Ising model on the stuffed kagome lattice, with J₁, J₁′, J₂, J₃ and h

The infinite stuffed kagome lattice consists of the integer points (x, y), of type A where x and y are both even and B elsewhere, with metric R² = x² + xy + y². Each site has a spin σ = ±1, and H = Σ J σᵢσⱼ − Σ h σᵢ, counting each pair once, with couplings labelled by symmetry class.

class | R² | example | pairs per site
1 | 1 | (0,0) to (1,0), A–B | 3/2
1′ | 1 | (1,0) to (0,1), B–B | 3/2
2 | 3 | (0,0) to (1,1), A–B | 3/2
3 | 4 | (0,1) to (2,1), B–B, ends share no class-1 neighbours | 3/2

Bound the ground-state energy per site, E₀, for (J₁, J₁′, J₂, J₃, h) = (4, 2, −2, −1, 1), (3, −2, −2, 1, 3), (−4, −1, 2, 2, 1), (−3, 3, 2, 2, 3), (10, 8, 3, 4, 6) and (8, 8, 2, −4, 11).

With spatial averages M = ⟨σ⟩ and C = ⟨σᵢσⱼ⟩, the energy per site is E = (3/2)J₁C₁ + (3/2)J₁′C₁′ + (3/2)J₂C₂ + (3/2)J₃C₃ − (1/4)hM_A − (3/4)hM_B. An inequality that holds in every state of a small cluster can be averaged over all the cluster's symmetry images. That makes it a linear constraint on these moments in any configuration, periodic or not. Below, a, b, c, … are the values on a cluster's sites, in order, and brackets give the classes of their pairs. Each step adds a constraint that the last optimum violates, and minimizes E again. The steps were picked from a wider search, with the final certificate known.

For (4, 2, −2, −1, 1), E = −(1/4)M_A − (3/4)M_B + 6C₁ + 3C₁′ − 3C₂ − (3/2)C₃. Term by term, E ≥ −29/2 at the moments (M_A, M_B, C₁, C₁′, C₂, C₃) = (1, 1, −1, −1, 1, 1).
On the pair a (1,0), b (0,1) [types BB; in class 1′], L₁ = ⟨(1−a)(1−b)⟩ = 1 − 2M_B + C₁′ ≥ 0. It was −2 at the last optimum; now linear programming gives E ≥ −55/4 at (1, 0, −1, −1, 1, 1).
On (0,0), (1,1) [types AB; in class 2], L₂ = ⟨(1−a)(1+b)⟩ = 1 − M_A + M_B − C₂ ≥ 0. It was −1; now E ≥ −27/2 at (0, 0, −1, −1, 1, 1).
On the equilateral triangle a (0,0), b (1,0), c (0,1) [types ABB; ab, ac in class 1; bc in 1′], ⟨(a+b+c)²⟩ = 3 + 4C₁ + 2C₁′ ≥ 1, as the sum is odd, so L₃ = 1 + 2C₁ + C₁′ ≥ 0. It was −2; now E ≥ −17/2 at (1, 1, −1, 1, 1, 1).
On (0,0), (1,0) [types AB; in class 1], L₄ = ⟨(1−a)(1−b)⟩ = 1 − M_A − M_B + C₁ ≥ 0. It was −2; now E ≥ −8 at (−1, 1, −1, 1, 1, 1).
On (0,0), (−2,1), (0,1) [types ABB; ac in 1; ab in 2; bc in 3], (a−b+c)² ≥ 1 gives L₅ = 1 + C₁ − C₂ − C₃ ≥ 0. It was −2; now E ≥ −6 at (0, 0, 0, −1, 1, 0).
On (0,0), (1,0), (1,1) [types ABB; ab in 1; bc in 1′; ac in 2], (b+c−a)² ≥ 1 gives L₆ = 1 − C₁ + C₁′ − C₂ ≥ 0. It was −1; now E ≥ −35/6 at (1/3, 1/3, −1/3, −1/3, 1, −1/3).
The certificate is E + 35/6 = (1/2)L₁ + (1/4)L₂ + (7/3)L₃ + (3/2)L₅ + (1/6)L₆ + (13/12)(1 − C₂), in which no term is negative. From above, a search of periodic cells suggests σ = −1 only where x − y ≡ 0 mod 3 (12-site √3×√3 cell). Per cell 12 of 18, 12 of 18, 0 of 18 and 12 of 18 pairs are antiparallel, which matches the optimum, so E₀ = −35/6.
Relative to the ordering energy (a uniformly random configuration’s energy minus this one’s), 35/6, the gap went 149%, 136%, 131%, 46%, 37%, 2.9%, 0, and dropping one constraint reopens it to 5.7% (L₁), 80% (L₃), 37% (L₅) or 2.9% (L₆). Dropping just L₂ costs nothing. For general couplings the multipliers are h/2 on L₁, h/4 on L₂, (3J₁ + 3J₁′ + 3J₃ − h)/6 on L₃, −3J₃/2 on L₅, (6J₁′ − 3J₁ − 3J₃ − 2h)/6 on L₆ and (6J₁ − 12J₁′ − 18J₂ + 24J₃ + h)/12 on (1 − C₂). Varying J₂ alone, the proof holds for J₂ ≤ −23/18.

For (3, −2, −2, 1, 3), E = −(3/4)M_A − (9/4)M_B + (9/2)C₁ − 3C₁′ − 3C₂ + (3/2)C₃. With L₁ to L₆, E ≥ −27/2 at (−1, 1, −1, 1, 1, −1).
On (0,1), (2,1) [types BB; in class 3], L₇ = ⟨(1−a)(1−b)⟩ = 1 − 2M_B + C₃ ≥ 0. It was −2; now E ≥ −12 at (0, 0, −1, 1, 1, −1).
On the sites of L₆, (a+b−c)² ≥ 1 gives L₈ = 1 + C₁ − C₁′ − C₂ ≥ 0. It was −2; now E ≥ −6 at (0, 0, −1, 1, −1, −1).
On the sites of L₅, (a+b+c)² ≥ 1 gives L₉ = 1 + C₁ + C₂ + C₃ ≥ 0. It was −2; now E ≥ −45/8 at (1/2, 0, −1/2, 0, 1/2, −1).
The certificate is E + 45/8 = (3/16)L₃ + (3/4)L₄ + (3/4)L₇ + (51/16)L₈ + (3/16)L₉ + (9/16)(1 + C₃). Take σ = −1 only at (0,0), (1,1), (2,1), (1,2), (3,2), (2,3), (3,3), with periods (4,0), (0,4) (16-site 2×2 cell). Per cell 18 of 24, 12 of 24, 6 of 24 and 24 of 24 pairs are antiparallel, which matches the optimum, so E₀ = −45/8.
Relative to the ordering energy, 45/8, the gap went 140%, 113%, 6.7%, 0, and dropping one constraint reopens it to 6.7% (L₃), 6.7% (L₄), 20% (L₇), 113% (L₈) or 6.7% (L₉). As C₁ = −1/2 + (1/4)L₃ + (1/4)L₈ + (1/4)L₉ − (1/4)(1 + C₃), any configuration within ε of E₀ has −1/2 − (4/9)ε ≤ C₁ ≤ −1/2 + (4/3)ε.

For (−4, −1, 2, 2, 1), E = −(1/4)M_A − (3/4)M_B − 6C₁ − (3/2)C₁′ + 3C₂ + 3C₃. With L₁ to L₉, E ≥ −55/4 at (1, 0, 1, 1, −1, −1).
On the sites of L₂, L₁₀ = ⟨(1−a)(1−b)⟩ = 1 − M_A − M_B + C₂ ≥ 0. It was −1; now E ≥ −27/2 at (0, 0, 1, 1, −1, −1).
On the sites of L₆, (a−b+c)² ≥ 1 gives L₁₁ = 1 − C₁ − C₁′ + C₂ ≥ 0. It was −2; now E ≥ −21/2 at (0, 0, 1, −1, −1, −1).
On the sites of L₃, (b+c−a)² ≥ 1 gives L₁₂ = 1 − 2C₁ + C₁′ ≥ 0. It was −2; now E ≥ −31/4 at (1, 0, 2/3, 1/3, 0, −1).
On the sites of L₄, L₁₃ = ⟨(1−a)(1+b)⟩ = 1 − M_A + M_B − C₁ ≥ 0. It was −2/3; now E ≥ −61/8 at (1/2, 0, 1/2, 0, −1/2, −1).
The certificate is E + 61/8 = (1/2)L₇ + (1/16)L₉ + (47/16)L₁₁ + (23/16)L₁₂ + (1/4)L₁₃ + (39/16)(1 + C₃). Take σ = −1 only at (0,0), (1,0), (3,0), (0,1), (3,1), (0,3), (1,3), with periods (4,0), (0,4) (16-site 2×2 cell). Per cell 6 of 24, 12 of 24, 18 of 24 and 24 of 24 pairs are antiparallel, which matches the optimum, so E₀ = −61/8.
Relative to the ordering energy, 61/8, the gap went 80%, 77%, 38%, 1.6%, 0, and dropping one constraint reopens it to 11% (L₇), 77% (L₁₁), 38% (L₁₂) or 1.6% (L₁₃). Dropping just L₉ costs nothing. For general couplings the multipliers are h/2 on L₇, (6J₁ + 12J₁′ + 18J₂ + h)/16 on L₉, (6J₂ − 6J₁ − 12J₁′ − h)/16 on L₁₁, (12J₁′ + 6J₂ − 6J₁ − h)/16 on L₁₂, h/4 on L₁₃ and (24J₃ − 6J₁ − 12J₁′ − 18J₂ − 9h)/16 on (1 + C₃). Varying h alone, the proof holds for 0 ≤ h ≤ 16/3.

For (−3, 3, 2, 2, 3), E = −(3/4)M_A − (9/4)M_B − (9/2)C₁ + (9/2)C₁′ + 3C₂ + 3C₃. With L₁ to L₁₃, E ≥ −33/4 at (1, 0, 0, −1, 0, −1).
On (1,0), (0,1), (1,1) [types BBB; all pairs in class 1′], (a+b+c)² ≥ 1 gives L₁₄ = 1 + 3C₁′ ≥ 0. It was −2; now E ≥ −15/2 at (2/3, 0, 1/3, −1/3, −1/3, −1).
The certificate is E + 15/2 = (3/4)L₇ + (9/4)L₉ + (3/4)L₁₀ + (27/8)L₁₂ + (3/8)L₁₄. Take σ = −1 only at (0,0), (0,1), (3,1), (0,2), (1,2), with periods (2,2), (−2,4) (12-site √3×√3 cell). Per cell 6 of 18, 12 of 18, 18 of 18 and 12 of 18 pairs are antiparallel, and the moments are (−1/3, 1/3, 1/3, −1/3, −1, −1/3), so E₀ = −15/2.
Relative to the ordering energy, 15/2, the gap went 10%, 0, and dropping one constraint reopens it to 6.7% (L₇), 20% (L₉), 13% (L₁₀), 33% (L₁₂) or 10% (L₁₄). The simpler choice of σ = −1 only at (1,1), with periods (2,0), (0,2) (4-site cell) has moments (1, 1/3, 1/3, −1/3, 1/3, 1), so the certificate's nonzero terms are L₇ = 4/3 and L₉ = 8/3, and it lies (3/4)·(4/3) + (9/4)·(8/3) = 7 above the lower bound.

For (10, 8, 3, 4, 6), E = −(3/2)M_A − (9/2)M_B + 15C₁ + 12C₁′ + (9/2)C₂ + 6C₃. With L₁ to L₁₄, E ≥ −29/2 at (2/3, 0, −1/3, −1/3, 1/3, −1).
On (0,1), (1,1), (2,1) [types BBB; ab, bc in 1′; ac in 3], (a+b+c)² ≥ 1 gives L₁₅ = 1 + 2C₁′ + C₃ ≥ 0. It was −2/3, but (1/3, 1/3, −1/3, −1/3, −1/3, −1/3) still reaches −29/2.
On a (2,−1), b (0,0), c (1,0), d (0,1) [types BABB; bc, bd in 1; ac, cd in 1′; ab in 2; ad in 3], ⟨(a+b+c+d−1)²⟩ = 5 − 2M_A − 6M_B + 4C₁ + 4C₁′ + 2C₂ + 2C₃ ≥ 1, so L₁₆ = 2 − M_A − 3M_B + 2C₁ + 2C₁′ + C₂ + C₃ ≥ 0. It was −4/3; now E ≥ −25/2 at (1, −1/3, −1/3, −1/3, −1/3, −1/3).
The certificate is E + 25/2 = (9/2)L₃ + 3L₉ + (1/2)L₁₄ + (3/2)L₁₅ + (3/2)L₁₆. Take σ = −1 only at (1,0), (0,1), (2,1), (3,1), (1,2), (1,3), with periods (2,2), (−2,4) (12-site √3×√3 cell). Per cell 12 of 18, 12 of 18, 12 of 18 and 12 of 18 pairs are antiparallel, which matches the optimum, so E₀ = −25/2.
Relative to the ordering energy, 25/2, the gap went 16%, 16%, 0, and dropping one constraint reopens it to 48% (L₃), 32% (L₉), 3.2% (L₁₄), 8.0% (L₁₅) or 16% (L₁₆). The simpler choice of σ = −1 on type A and σ = +1 on type B has moments (−1, 1, −1, 1, −1, 1), so the certificate's nonzero terms are L₁₄ = 4 and L₁₅ = 4, and it lies (1/2)·4 + (3/2)·4 = 8 above the lower bound.

For (8, 8, 2, −4, 11), E = −(11/4)M_A − (33/4)M_B + 12C₁ + 12C₁′ + 3C₂ − 6C₃. With L₁ to L₁₆, E ≥ −113/6 at (−1/3, 1/3, −1/3, −1/3, −1, 1).
On the sites of L₆, (a+b+c)² ≥ 1 gives L₁₇ = 1 + C₁ + C₁′ + C₂ ≥ 0. It was −2/3; now E ≥ −56/3 at (1/3, 1/3, −1/3, −1/3, −1/3, 1).
On the rhombus a (0,0), b (1,0), c (0,1), d (1,1) [types ABBB; ab, ac in 1; bc, bd, cd in 1′; ad in 2], ⟨(a+b+c+d−1)²⟩ = 5 − 2M_A − 6M_B + 4C₁ + 6C₁′ + 2C₂ ≥ 1, so L₁₈ = 2 − M_A − 3M_B + 2C₁ + 3C₁′ + C₂ ≥ 0. It was −4/3; now E ≥ −15 at (1, −1/3, −1/3, −1/3, −1/3, 1).
The certificate is E + 15 = (25/8)L₃ + (1/8)L₁₄ + (1/4)L₁₇ + (11/4)L₁₈ + 6(1 − C₃). Take σ = −1 only where x + y ≡ 1 mod 2 (4-site cell). Per cell 4 of 6, 4 of 6, 4 of 6 and 0 of 6 pairs are antiparallel, which matches the optimum, so E₀ = −15.
Relative to the ordering energy, 15, the gap went 26%, 24%, 0, and dropping one constraint reopens it to 1.7% (L₁₄), 1.1% (L₁₇) or 24% (L₁₈). Dropping just L₃ costs nothing. For general couplings the multipliers are (6J₁ − 6J₂ − h)/8 on L₃, (4J₁′ − 2J₁ − 2J₂ − h)/8 on L₁₄, (6J₂ − h)/4 on L₁₇, h/4 on L₁₈, 0 on (1 − M_A) and −3J₃/2 on (1 − C₃). Varying h alone, the proof holds for 0 ≤ h ≤ 12. Above 12 the structure is beaten by σ = −1 on type A and σ = +1 on type B, with moments (−1, 1, −1, 1, −1, 1).

The searches whose results were kept took 0.02 s, with candidate clusters and inequalities already listed.